A correlation in the three-state Potts ferromagnet on the quartz net

The infinite quartz net has sites A, B and C in each cell (x,y,z). The bonds are A–B, A–B(−1,0,0), A–C(−1,0,−1), A–C(0,−1,−1), B–C, B–C(0,−1,0) and their translates, where a bare letter means cell 0. Each site has one of the colours a, b, c, and δᵢⱼ is 1 for equal colours and 0 otherwise. The Boltzmann weight has a factor (3/2)^δᵢⱼ for each bond. Bound ⟨δᵢⱼ⟩ on sites A and B, averaged over the lattice's symmetries, in any periodic Gibbs state.

Bounds are rounded outwards (lower ones down, upper ones up), and the gaps between them come from the printed numbers.

Averaging over lattice symmetries and permuting the colours keeps a state Gibbs. In a Gibbs state any finite set of free sites has Boltzmann probabilities given its boundary (the Dobrushin–Lanford–Ruelle equations), but the boundary's distribution is unknown. So any quantity's average lies between its least and greatest conditional mean, and terms that average to zero by symmetry may be added to it first. The tables give these conditional means, with one boundary state for each distinct row of means, and in each ⟨X⟩ is the wanted average.

Let site 0 = A be free, with the boundary 1 = B, 2 = B(−1,0,0), 3 = C(−1,0,−1), 4 = C(0,−1,−1). Take X = (δ₀₁ + δ₀₂ + δ₀₃ + δ₀₄)/4.
boundary | odds a:b:c | X
aaaa | 81:16:16 | 81/113
aaab | 27:12:8 | 93/188
aabb | 9:9:4 | 9/22
aabc | 3:2:2 | 5/14
X is least at aabc, so ⟨X⟩ ≥ 5/14. X is greatest at aaaa, so ⟨X⟩ ≤ 81/113.

Let sites 0 = B(−1,0,0) and 1 = A be free, with the boundary 2 = A(−1,0,0), 3 = C(−1,0,0), 4 = C(−1,−1,0), 5 = B, 6 = C(−1,0,−1), 7 = C(0,−1,−1). Take X = δ₀₁ and Y = (δ₀₂ + δ₀₃ + δ₀₄ + δ₁₅ + δ₁₆ + δ₁₇)/6. By symmetry ⟨X⟩ = ⟨Y⟩.
boundary | X | Y | X − (1/3)(X − Y) | X + (15/22)(X − Y)
aaaaaa | 0.5644 | 0.6698 | 0.600 | 0.493
aaaaab | 51/103 | 0.545 | 0.512 | 0.461
aaaabb | 21/50 | 0.521 | 0.454 | 0.351
aaaabc | 3/7 | 62/129 | 0.446 | 0.393
aaabbb | 248/699 | 141/233 | 0.438 | 0.184
aaabbc | 18/49 | 0.506 | 0.414 | 0.273
aabaab | 7/15 | 74/171 | 0.455 | 0.490
aabaac | 387/851 | 366/851 | 0.447 | 0.472
aababb | 62/141 | 179/423 | 0.434 | 0.451
aababc | 3/7 | 43/114 | 0.411 | 0.464
aabacc | 9/22 | 347/836 | 0.411 | 0.405
aabbcc | 162/415 | 34/83 | 494/1245 | 0.377
abcabc | 3/7 | 1/3 | 0.397 | 38/77
X − (1/3)(X − Y) is least at aabbcc, so ⟨X⟩ ≥ 494/1245. X + (15/22)(X − Y) is greatest at abcabc, so ⟨X⟩ ≤ 38/77.

Using every such identity gives a linear program for the boundary states' probabilities. Each row below adds one set of free sites, which replaces any that it contains. Gaps are relative to |⟨δᵢⱼ⟩ − 1/3|, the distance from random states, which is 0.096 at the Monte Carlo estimate ⟨δᵢⱼ⟩ ≈ 0.429.
region added | unknowns | ⟨δᵢⱼ⟩ ≥ | ⟨δᵢⱼ⟩ ≤ | gap | time
each single site | 8 | 0.357 | 0.717 | 375% | <0.01 s
B(−1,0,0), A | 70 | 0.398 | 0.492 | 98% | 0.02 s
A, B, A(1,0,0) | 574 | 0.410 | 0.475 | 68% | 0.4 s
C(−1,−1,0), B(−1,0,0), A | 1,148 | 0.414 | 0.456 | 44% | 2 s

In row 2, the range is [0.354, 0.565] from one region and its own symmetries alone, the same with identities between single sites and [0.398, 0.492] with those between pairs. The largest shifts, in total variation, that each neighbour alone can cause in a site's distribution sum to as much as 4×171/1034 ≈ 0.662, so Dobrushin's criterion proves the Gibbs state unique. With the weight (3/2)^(δᵢⱼ) changed to w^(δᵢⱼ), row 2 gives [0.360, 0.369] at w = 8/7, [0.375, 0.400] at w = 5/4, [0.423, 0.711] at w = 2 and [0.443, 0.935] at w = 3.